A quantum dot of 22 unit cubes in four layers

Layer 1:
· · · · ·
· · A · ·
B · · · ·
C D · · ·
· · · · ·

Layer 2:
· · · · ·
· E F · ·
· G H I ·
· J K L ·
· · M · ·

Layer 3:
· · · · ·
· N O · ·
· · P Q R
· · · S ·
· · · · ·

Layer 4:
· · T · ·
· U V · ·
· · · · ·
· · · · ·
· · · · ·

Layers are stacked along z, with x to the right and y up the page. Bound the lowest eigenvalue λ of the continuum −∇² in the union of A to V, with ψ = 0 on its surface. Where is the coarse lower bound's slack?

Bounds are rounded outwards (lower ones down, upper ones up). Gaps come from the printed bounds.

Enlarging the dot lowers λ, so the enclosing 5×5×4 box gives λ ≥ π²(1/25 + 1/25 + 1/16) ≥ 1.406. The ball of the same volume 22, with a radius just under 1.7383, lies lower too (Faber–Krahn), so λ ≥ π²/1.7383² ≥ 3.266. Along a wall-to-wall chord of length ℓ, the kinetic energy is at least π²/ℓ² per unit probability. Summed over the axis-parallel chords through a point, 1/ℓ² is 1/16 + 1/16 + 1/4 = 3/8 in F; 1/16 + 1/9 + 1/4 = 61/144 in H; 1/9 + 1/9 + 1/4 = 17/36 in E and J; 1/16 + 1/4 + 1/4 = 9/16 in O and V; 1/9 + 1/4 + 1/4 = 11/18 in I, L, P and Q; 1/16 + 1/9 + 1 = 169/144 in K; and no less in A, B, C, D, G, M, N, R, S, T and U. So λ ≥ 3π²/8 ≥ 3.701.

A plane section, which costs at least its own lowest level (certified separately), can replace two of the chords. Each cube then pays for its section and for the chord normal to it.

normal | sections and their lower bounds | a cheapest cube | λ ≥
x | AFHKMOPTV 4.28; ILQS 4.93; DEGJNU 8.91; BC 12.33; R 19.73 | H: 4.28 + π²/9 | 5.37
y | AEFNOUV 3.49; GHIPQR 4.49; CDJKLS 8.44; B, M, T 19.73 | F: 3.49 + π²/16 | 4.10
z | EFGHIJKLM 2.57; NOPQRS 7.53; BCD, TUV 9.58; A 19.73 | F: 2.57 + π²/16 | 3.18

The inscribed 2×3×1 box EFGHJK gives λ ≤ 49π²/36 ≤ 13.44. A better trial state mixes the normalized ground states of four boxes, each extended by zero: u₁ on EFGHJK (2×3×1, level 13.44), u₂ on EFNOUV (2×1×3, level 13.44), u₃ on FHOP (1×2×2, level 14.81) and u₄ on HIPQ (2×1×2, level 14.81). Where they overlap, (∫uᵢuⱼ, ∫∇uᵢ·∇uⱼ) is (0.128, 0.598) for u₁u₂; (0.291, 1.77) for u₁u₃ and u₂u₃; (0.136, 0.151) for u₁u₄; (0.360, 2.67) for u₃u₄. These are rounded to the safe side, and ψ = 5u₁ + 4u₂ + 4u₃ + 3u₄ has ∫ψ² ≥ 104.792 and ∫|∇ψ|² ≤ 1141.26, so λ ≤ 10.90.

Hersch's method gives each shared face its own number p, and adds p∫ψ² over that face to the energy on one side and −p∫ψ² on the other, which changes nothing in total. Each cube then separates into intervals with these Robin coefficients at their ends (∞ at walls), and λ is at least the lowest cube's level. The table gives each interval's two coefficients and its ground state, with rounded constants and coordinates measured within the cube, and adds up the exact levels, each rounded down.

cube | x ends: ground state | y | z | level ≥
A | (∞, ∞): sin(πx) | (∞, ∞): sin(πy) | (∞, −3.5): sinh(3.49z) | 9.86 + 9.86 − 12.21 = 7.51
B | (∞, ∞): sin(πx) | (−3.5, ∞): sinh(3.49(1−y)) | (∞, ∞): sin(πz) | 9.86 − 12.21 + 9.86 = 7.51
C | (∞, −3): sinh(2.98x) | (∞, 3.5): sin(2.52y) | (∞, ∞): sin(πz) | −8.91 + 6.34 + 9.86 = 7.29
D | (3, ∞): sin(2.46(1−x)) | (∞, ∞): sin(πy) | (∞, −2.9): sinh(2.88z) | 6.03 + 9.86 − 8.31 = 7.58
E | (∞, −1.1): sinh(0.553x) | (0.7, ∞): sin(1.92(1−y)) | (∞, 0.9): sin(1.99z) | −0.31 + 3.68 + 3.97 = 7.34
F | (1.1, ∞): sin(2.06(1−x)) | (−0.5, ∞): sin(1.17(1−y)) | (3.5, 0.2): sin(1.35z + 0.37) | 4.24 + 1.35 + 1.82 = 7.41
G | (∞, −1.6): sinh(1.43x) | (0.7, −0.7): exp(0.7y) | (∞, ∞): sin(πz) | −2.04 − 0.49 + 9.86 = 7.33
H | (1.6, 0.8): cos(1.38x − 0.86) | (1.6, 0.5): cos(1.27y − 0.90) | (∞, 0.8): sin(1.96z) | 1.91 + 1.62 + 3.83 = 7.36
I | (−0.8, ∞): sin(0.759(1−x)) | (1, ∞): sin(2.03(1−y)) | (∞, 0.1): sin(1.63z) | 0.57 + 4.11 + 2.66 = 7.34
J | (∞, −0.8): sin(0.759x) | (∞, −0.7): sin(0.921y) | (2.9, ∞): sin(2.44(1−z)) | 0.57 + 0.84 + 5.96 = 7.37
K | (0.8, −0.5): sinh(0.302x + 0.40) | (3.5, −1.6): sinh(1.54y + 0.47) | (∞, ∞): sin(πz) | −0.10 − 2.39 + 9.86 = 7.37
L | (0.5, ∞): sin(1.84(1−x)) | (∞, −1): y | (∞, 0.9): sin(1.99z) | 3.37 + 3.97 = 7.34
M | (∞, ∞): sin(πx) | (∞, −3.5): sinh(3.49y) | (∞, ∞): sin(πz) | 9.86 − 12.21 + 9.86 = 7.51
N | (∞, −1.5): sinh(1.29x) | (∞, ∞): sin(πy) | (−0.9, 1.4): sinh(0.809(1−z) + 0.66) | −1.66 + 9.86 − 0.66 = 7.54
O | (1.5, ∞): sin(2.17(1−x)) | (−0.3, ∞): sin(1.35(1−y)) | (−0.2, 1.9): sin(0.908(1−z) + 0.45) | 4.72 + 1.82 + 0.82 = 7.36
P | (∞, 0.7): sin(1.92x) | (∞, 0.3): sin(1.74y) | (−0.8, ∞): sin(0.759(1−z)) | 3.68 + 3.03 + 0.57 = 7.28
Q | (−0.7, 3.5): sin(0.424(1−x) + 0.12) | (1.8, ∞): sin(2.25(1−y)) | (−0.1, ∞): sin(1.50(1−z)) | 0.17 + 5.04 + 2.26 = 7.47
R | (−3.5, ∞): sinh(3.49(1−x)) | (∞, ∞): sin(πy) | (∞, ∞): sin(πz) | −12.21 + 9.86 + 9.86 = 7.51
S | (∞, ∞): sin(πx) | (∞, −1.8): sinh(1.68y) | (−0.9, ∞): sin(0.542(1−z)) | 9.86 − 2.82 + 0.29 = 7.33
T | (∞, ∞): sin(πx) | (−3.5, ∞): sinh(3.49(1−y)) | (∞, ∞): sin(πz) | 9.86 − 12.21 + 9.86 = 7.51
U | (∞, −1.3): sinh(0.978x) | (∞, ∞): sin(πy) | (−1.4, ∞): sinh(1.14(1−z)) | −0.96 + 9.86 − 1.31 = 7.59
V | (1.3, ∞): sin(2.12(1−x)) | (∞, 3.5): sin(2.52y) | (−1.9, ∞): sinh(1.80(1−z)) | 4.49 + 6.34 − 3.24 = 7.59

Hence λ ≥ 7.28, set by P, which beats the planes' 5.37. Subdividing tightens this. Each row below uses the optimal p on its grid for the lower bound, and Rayleigh–Ritz with piecewise triquadratic functions for the upper one. Graded parts grow as 1:3:5 from both ends.

parts per side | numbers p | functions | lower | upper | gap/upper | time
1 | 29 | 59 | 7.38 | 9.17 | 20% | 20 ms
2 equal | 380 | 879 | 7.94 | 8.93 | 11% | 90 ms
4 equal | 3632 | 9023 | 8.36 | 8.84 | 5.4% | 1.1 s
4 graded | 3632 | 9023 | 8.47 | 8.81 | 3.9% | 1.3 s
6 graded | 12924 | 32879 | 8.61 | 8.79 | 2.0% | 13 s

With undivided cubes, the best p makes all 22 levels equal, and their Lagrange multipliers act as probabilities. On the best trial state the 22 inequalities have a total slack of 8.79 − 7.38 ≈ 1.4. The shares, uncertified, are:

cube | multiplier | trial probability | slack
H | 26.1% | 29.3% | 30.6%
F | 11.0% | 13.2% | 8.4%
P | 13.3% | 11.4% | 18.0%
I | 8.7% | 9.9% | 5.8%
O | 10.0% | 8.2% | 11.6%
Q | 8.2% | 6.5% | 8.4%
E | 4.6% | 4.8% | 4.0%
G | 3.6% | 4.1% | 2.1%
K | 3.6% | 4.0% | 2.2%
L | 3.9% | 3.7% | 3.3%
N | 2.9% | 2.1% | 1.7%
S | 2.0% | 1.3% | 1.3%
J | 0.6% | 0.7% | 1.0%
V | 0.7% | 0.3% | 0.5%
A | 0.3% | 0.2% | 0.6%
the other seven together | 0.5% | 0.3% | 0.5%